Temple and Schur bounds for Cr₄ as a centred triangle

All 4 sites are Cr³⁺ (s = 3/2). H = Σ J Sᵢ·Sⱼ over 6 bonds (model values, cm⁻¹):
J = 10 on 1–3
J = 8 on 1–2, 1–4
J = 4 on 2–4, 3–4
J = 3 on 2–3
Bound E(S), the lowest energy of total spin S, and find the ground state's spin.

Bounds are rounded outwards (lower ones down, upper ones up), and the squared elements w and the terms of Schur's sum are rounded up. Errors and differences come from the printed numbers.

With S(…) summing spins, H is H₀ = 3 S₂·S₃ + 4 S(2,3)·S₄ + 8 S₁·S(2,3,4) plus V = 2 S₁·S₃. If S(2,3) and S(2,3,4) have spins a and b, H₀ has Kambe's levels ε = −0.5 a(a+1) − 2 b(b+1) + 4 S(S+1) − 33.75. Also 2 S₁·S₃ ≥ −2×(3/2)×(3/2 + 1) = −7.5.

By Weyl, a sector's nth level is at least its nth ε − 7.5; ρ is this bound for n = 2. Its first Kambe state has ⟨H⟩ = η ≥ E, where each bond of V adds J × projection factors × the dot product of the groups it joins. V's squared elements w to other states follow from 6j symbols, and only nonzero ones are listed. Temple gives E ≥ η − Σw/(ρ − η) if η < ρ. The Schur complement gives E ≥ L if L < ρ and Σ w/(ε − 7.5 − L) ≤ η − L.

S = 1, 9 multiplets: (a, b) = (3, 5/2) at ε = −49.25, (2, 5/2) at −46.25, (1, 5/2) at −44.25, (3, 3/2) at −39.25, …
  η = −49.25 + 2×(17/35)×(−21/4) = −54.35, and ρ = −53.75.
  To (2, 5/2) at −46.25: w = 2²×72/125 = 2.304
  To (3, 3/2) at −39.25: w = 2²×9/25 = 1.44
  To (2, 3/2) at −36.25: w = 2²×63/125 = 2.016
  Temple: E ≥ −54.35 − 5.76/0.6 ≥ −63.950, worse than Weyl's −56.75.
  Schur: L = −55.801 works, as 2.304/2.051 + 1.44/9.051 + 2.016/12.051 ≤ 1.1234 + 0.1591 + 0.1673 = 1.4498 ≤ 1.451.

S = 0, 4 multiplets: (a, b) = (3, 3/2) at ε = −47.25, (2, 3/2) at −44.25, (1, 3/2) at −42.25, (0, 3/2) at −41.25.
  η = −47.25 + 2×(4/5)×(−15/4) = −53.25, and ρ = −51.75.
  To (2, 3/2) at −44.25: w = 2²×63/80 = 3.15
  Temple: E ≥ −53.25 − 3.15/1.5 ≥ −55.350, worse than Weyl's −54.75.
  Schur: L = −54.427 works, as 3.15/2.677 ≤ 1.1767 ≤ 1.177.

S = 2, 11 multiplets: (a, b) = (3, 7/2) at ε = −47.25, (2, 7/2) at −44.25, (3, 5/2) at −33.25, (2, 5/2) at −30.25, …
  η = −47.25 + 2×(8/21)×(−27/4) = −1467/28, between −52.3929 and −52.3928, and ρ = −51.75.
  To (2, 7/2) at −44.25: w = 2²×243/784 < 1.24
  To (3, 5/2) at −33.25: w = 2²×45/98 < 1.837
  To (2, 5/2) at −30.25: w = 2²×36/49 < 2.939
  Temple: E ≥ −52.3929 − 6.016/0.6428 ≥ −61.752, worse than Weyl's −54.75.
  Schur: L = −53.453 works, as 1.24/1.703 + 1.837/12.703 + 2.939/15.703 ≤ 0.7282 + 0.1447 + 0.1872 = 1.0601 ≤ 1.0601.

Diagonalization certifies −55.02967 ≤ E(1) ≤ −55.02966. Errors from that upper end, relative to η − E ≈ −54.35 + 55.02966 = 0.67966, with Schur and Ritz keeping the lowest Kambe states exactly:
  Weyl: ≥ −56.75 (253%)
  Temple: ≥ −63.950 (1312%)
  1 state: ≥ −55.801 (113%), ≤ −54.35 (100%)
  2 states: ≥ −55.193 (24%), ≤ −54.789 (35%)
  3 states: ≥ −55.113 (12%), ≤ −54.835 (29%)
  5 states: ≥ −55.0383 (1.3%), ≤ −55.006 (3.5%)
  8 states: ≥ −55.02967 (<0.01%), ≤ −55.02966 (<0.01%)
Second-order perturbation theory, −54.35 − 2.304/3 − 1.44/10 − 2.016/13 ≈ −55.417, is too low by 57% of η − E.

For other spins Weyl gives E(3) ≥ −48.75 from (3, 9/2), E(4) ≥ −16.75 from (3, 9/2), E(5) ≥ 23.25 from (3, 9/2), and no less for the rest. So S = 1 is lowest, by between −54.427 + 55.02966 = 0.60266 and −53.25 + 55.02967 = 1.77967 cm⁻¹.